Four particles on a line with contact forces, of masses 3, 3, 2 and 2

In the 1D continuum (ħ = 1), four particles with masses 3, 3, 2 and 2 have
H = p₁²/6 + p₂²/6 + p₃²/4 + p₄²/4 − δ(x₁₃) − 3δ(x₁₄) − 4δ(x₂₄) − 2δ(x₃₄).
E is the bottom of the spectrum at zero total momentum, with no exchange symmetry imposed. Here xᵢⱼ = xᵢ − xⱼ.

Final and intermediate bounds are rounded outwards (lower ones down, upper ones up). Percentage gaps come from the printed bounds.

1. Pairs. If the momentum k is conjugate to a separation x, the lowest level of ak² − gδ(x) is −g²/(4a). A sum of such terms is at least the sum of their minima, and repulsions can be dropped. If each particle splits its kinetic energy equally among its attractive pairs, they get a = 5/24, 1/6, 1/4, 5/24, and E ≥ −(1/(5/24) + 9/(1/6) + 16/(1/4) + 4/(5/24))/4 = −35.5.

2. Local energy. The kinks of ψ = exp(−0.4(3|x₁₃| + 9|x₁₄| + 12|x₂₄| + 5|x₃₄|)) cancel every δ. With the particles in a given order, ψ decays along each gap at a rate that sums the coefficients across it. Let Q = Σ (change of rate at a particle)²/(its mass). With rates in units of 0.4, Hψ/ψ = −0.08Q. Up to symmetry the orders are
1234: rates 12, 24, 26; Q = 12²/3 + 12²/3 + 2²/2 + 26²/2 = 436
1243: rates 12, 24, 8; Q = 12²/3 + 12²/3 + 16²/2 + 8²/2 = 256
1324: rates 12, 14, 26; Q = 12²/3 + 2²/2 + 12²/3 + 26²/2 = 436
1342: rates 12, 14, 12; Q = 12²/3 + 2²/2 + 2²/2 + 12²/3 = 100
1423: rates 12, 20, 8; Q = 12²/3 + 8²/2 + 12²/3 + 8²/2 = 160
1432: rates 12, 20, 12; Q = 12²/3 + 8²/2 + 8²/2 + 12²/3 = 160
2134: rates 12, 24, 26; Q = 12²/3 + 12²/3 + 2²/2 + 26²/2 = 436
2143: rates 12, 24, 8; Q = 12²/3 + 12²/3 + 16²/2 + 8²/2 = 256
2314: rates 12, 20, 26; Q = 12²/3 + 8²/2 + 6²/3 + 26²/2 = 430
2413: rates 12, 14, 8; Q = 12²/3 + 2²/2 + 6²/3 + 8²/2 = 94
3124: rates 8, 14, 26; Q = 8²/2 + 6²/3 + 12²/3 + 26²/2 = 430
3214: rates 8, 20, 26; Q = 8²/2 + 12²/3 + 6²/3 + 26²/2 = 430
By Barta's inequality a worst order, 1234, gives E ≥ −0.08·436 = −34.88.

3. The same ψ as a trial state. An order's weight is its relative multiplicity (1 unless marked) over the product of its rates:
Σ weights = 1/7488 + 1/2304 + 1/4368 + 1/2016 + 1/1920 + 1/2880 + 1/7488 + 1/2304 + 1/6240 + 1/1344 + 1/2912 + 1/4160 = 17/4032 ≤ 0.0042163,
Σ weights·Q = 436/7488 + 256/2304 + 436/4368 + 100/2016 + 160/1920 + 160/2880 + 436/7488 + 256/2304 + 430/6240 + 94/1344 + 430/2912 + 430/4160 = 1025/1008 ≥ 1.0168,
so E ≤ −0.08·1.0168/0.0042163 ≤ −19.29.

Result: −34.88 ≤ E ≤ −19.29. Relative to the trial state's total binding, 19.29, the gaps are 84.0% (equal shares) and 80.8% (local energy). Orders equivalent to 1234 hold 3.2% of ψ², and those equivalent to 2413, with the largest weight, hold 17.6%.

The same argument bounds each pair of fragments. Their largest Q add up to one of these values, each shown for one split:
234 and 1: 12²/3 + 5²/2 + 17²/2 = 205
134 and 2: 12²/3 + 2²/2 + 14²/2 = 148
124 and 3: 9²/3 + 12²/3 + 21²/2 = 591/2
123 and 4: 3²/3 + 3²/2 = 15/2
34 and 12: 5²/2 + 5²/2 = 25
24 and 13: 12²/3 + 12²/2 + 3²/3 + 3²/2 = 255/2
23 and 14: 9²/3 + 9²/2 = 135/2
So the break-up threshold is at least −0.08·(591/2) = −23.64, which is too low for −19.29 to prove binding.

Second case. Four particles with masses 2, 2, 3 and 3 have
H = p₁²/4 + p₂²/4 + p₃²/6 + p₄²/6 − 3δ(x₁₂) − 2δ(x₁₃) − δ(x₁₄) − 2δ(x₂₃) − 3δ(x₂₄).

1. Pairs. If each particle splits its kinetic energy equally among its attractive pairs, they get a = 1/6, 1/6, 1/6, 1/6, 1/6, and E ≥ −(2·9/(1/6) + 2·4/(1/6) + 1/(1/6))/4 = −40.5.

2. Local energy. The kinks of ψ = exp(−0.6(5|x₁₂| + 4|x₁₃| + 2|x₁₄| + 4|x₂₃| + 6|x₂₄|)) cancel every δ. With rates in units of 0.6, Hψ/ψ = −0.18Q. Up to symmetry the orders are
1234: rates 11, 16, 8; Q = 11²/2 + 5²/2 + 8²/3 + 8²/3 = 347/3
1243: rates 11, 16, 8; Q = 11²/2 + 5²/2 + 8²/3 + 8²/3 = 347/3
1324: rates 11, 11, 8; Q = 11²/2 + 3²/2 + 8²/3 = 259/3
1342: rates 11, 11, 15; Q = 11²/2 + 4²/3 + 15²/2 = 535/3
1423: rates 11, 15, 8; Q = 11²/2 + 4²/3 + 7²/2 + 8²/3 = 335/3
1432: rates 11, 15, 15; Q = 11²/2 + 4²/3 + 15²/2 = 535/3
2134: rates 15, 16, 8; Q = 15²/2 + 1²/2 + 8²/3 + 8²/3 = 467/3
2143: rates 15, 16, 8; Q = 15²/2 + 1²/2 + 8²/3 + 8²/3 = 467/3
2314: rates 15, 15, 8; Q = 15²/2 + 7²/2 + 8²/3 = 475/3
2413: rates 15, 11, 8; Q = 15²/2 + 4²/3 + 3²/2 + 8²/3 = 431/3
3124: rates 8, 11, 8; Q = 8²/3 + 3²/2 + 3²/2 + 8²/3 = 155/3
3214: rates 8, 15, 8; Q = 8²/3 + 7²/2 + 7²/2 + 8²/3 = 275/3
By Barta's inequality a worst order, 1342, gives E ≥ −0.18·(535/3) = −32.1.

3. The same ψ as a trial state.
Σ weights = 1/1408 + 1/1408 + 1/968 + 1/1815 + 1/1320 + 1/2475 + 1/1920 + 1/1920 + 1/1800 + 1/1320 + 1/704 + 1/960 ≤ 0.0089831,
Σ weights·Q = (347/3)/1408 + (347/3)/1408 + (259/3)/968 + (535/3)/1815 + (335/3)/1320 + (535/3)/2475 + (467/3)/1920 + (467/3)/1920 + (475/3)/1800 + (431/3)/1320 + (155/3)/704 + (275/3)/960 ≥ 1.0362,
so E ≤ −0.18·1.0362/0.0089831 ≤ −20.76.

Result: −32.1 ≤ E ≤ −20.76. Relative to the trial state's total binding, 20.76, the gaps are 95.1% (equal shares) and 54.6% (local energy). Orders equivalent to 1342 hold 6.1% of ψ², and those equivalent to 3124, with the largest weight, hold 15.8%.

The same argument bounds each pair of fragments. Their largest Q add up to one of these values, each shown for one split:
234 and 1: 10²/2 + 4²/3 + 6²/3 = 202/3
134 and 2: 6²/2 + 4²/3 + 2²/3 = 74/3
124 and 3: 7²/2 + 4²/3 + 11²/2 = 271/3
123 and 4: 9²/2 + 9²/2 = 81
34 and 12: 5²/2 + 5²/2 = 25
24 and 13: 6²/2 + 6²/3 + 4²/2 + 4²/3 = 130/3
23 and 14: 4²/2 + 4²/3 + 2²/2 + 2²/3 = 50/3
So the break-up threshold is at least −0.18·(271/3) = −16.26, and the cluster is bound by at least 4.5.

Third case. Four particles with masses 2, 2, 3 and 3 have
H = p₁²/4 + p₂²/4 + p₃²/6 + p₄²/6 − 4δ(x₁₂) − δ(x₁₃) − 6δ(x₁₄) − 3δ(x₂₃) + δ(x₂₄) − 4δ(x₃₄).

1. Pairs. If each particle splits its kinetic energy equally among its attractive pairs, they get a = 5/24, 5/36, 1/6, 13/72, 5/36, and E ≥ −(16/(5/24) + 1/(5/36) + 36/(1/6) + 9/(13/72) + 16/(5/36))/4 = −7557/65 ≥ −116.27.

2. Local energy. The kinks of ψ = exp(−0.4(10|x₁₂| + 3|x₁₃| + 18|x₁₄| + 9|x₂₃| − 3|x₂₄| + 15|x₃₄|)) cancel every δ. With rates in units of 0.4, Hψ/ψ = −0.08Q. Up to symmetry the orders are
1234: rates 31, 27, 30; Q = 31²/2 + 4²/2 + 3²/3 + 30²/3 = 1583/2
1243: rates 31, 27, 27; Q = 31²/2 + 4²/2 + 27²/3 = 1463/2
1324: rates 31, 52, 30; Q = 31²/2 + 21²/3 + 22²/2 + 30²/3 = 2339/2
1342: rates 31, 52, 16; Q = 31²/2 + 21²/3 + 36²/3 + 16²/2 = 2375/2
1423: rates 31, 25, 27; Q = 31²/2 + 6²/3 + 2²/2 + 27²/3 = 1475/2
1432: rates 31, 25, 16; Q = 31²/2 + 6²/3 + 9²/3 + 16²/2 = 1295/2
2134: rates 16, 27, 30; Q = 16²/2 + 11²/2 + 3²/3 + 30²/3 = 983/2
2143: rates 16, 27, 27; Q = 16²/2 + 11²/2 + 27²/3 = 863/2
2314: rates 16, 25, 30; Q = 16²/2 + 9²/3 + 5²/2 + 30²/3 = 935/2
2413: rates 16, 52, 27; Q = 16²/2 + 36²/3 + 25²/2 + 27²/3 = 2231/2
3124: rates 27, 52, 30; Q = 27²/3 + 25²/2 + 22²/2 + 30²/3 = 2195/2
3214: rates 27, 25, 30; Q = 27²/3 + 2²/2 + 5²/2 + 30²/3 = 1115/2
By Barta's inequality the worst order, 1342, gives E ≥ −0.08·(2375/2) = −95.

3. The same ψ as a trial state.
Σ weights = 1/25110 + 1/22599 + 1/48360 + 1/25792 + 1/20925 + 1/12400 + 1/12960 + 1/11664 + 1/12000 + 1/22464 + 1/42120 + 1/20250 ≤ 0.00063583,
Σ weights·Q = (1583/2)/25110 + (1463/2)/22599 + (2339/2)/48360 + (2375/2)/25792 + (1475/2)/20925 + (1295/2)/12400 + (983/2)/12960 + (863/2)/11664 + (935/2)/12000 + (2231/2)/22464 + (2195/2)/42120 + (1115/2)/20250 ≥ 0.43869,
so E ≤ −0.08·0.43869/0.00063583 ≤ −55.19.

Result: −95 ≤ E ≤ −55.19. Relative to the trial state's total binding, 55.19, the gaps are 111% (equal shares) and 72.1% (local energy). Orders equivalent to 1342 hold 6.1% of ψ², and those equivalent to 2143, with the largest weight, hold 13.5%.

The same argument bounds each pair of fragments. Their largest Q (0 for one without attraction) add up to one of these values, each shown for one split:
234 and 1: 6²/2 + 18²/3 + 24²/3 = 318
134 and 2: 21²/2 + 12²/3 + 33²/3 = 1263/2
124 and 3: 28²/2 + 21²/3 + 7²/2 = 1127/2
123 and 4: 13²/2 + 6²/3 + 19²/2 = 277
34 and 12: 15²/3 + 15²/3 + 10²/2 + 10²/2 = 250
24 and 13: 3²/2 + 3²/3 = 15/2
23 and 14: 9²/2 + 9²/3 + 18²/2 + 18²/3 = 675/2
So the break-up threshold is at least −0.08·(1263/2) = −50.52, and the cluster is bound by at least 4.67.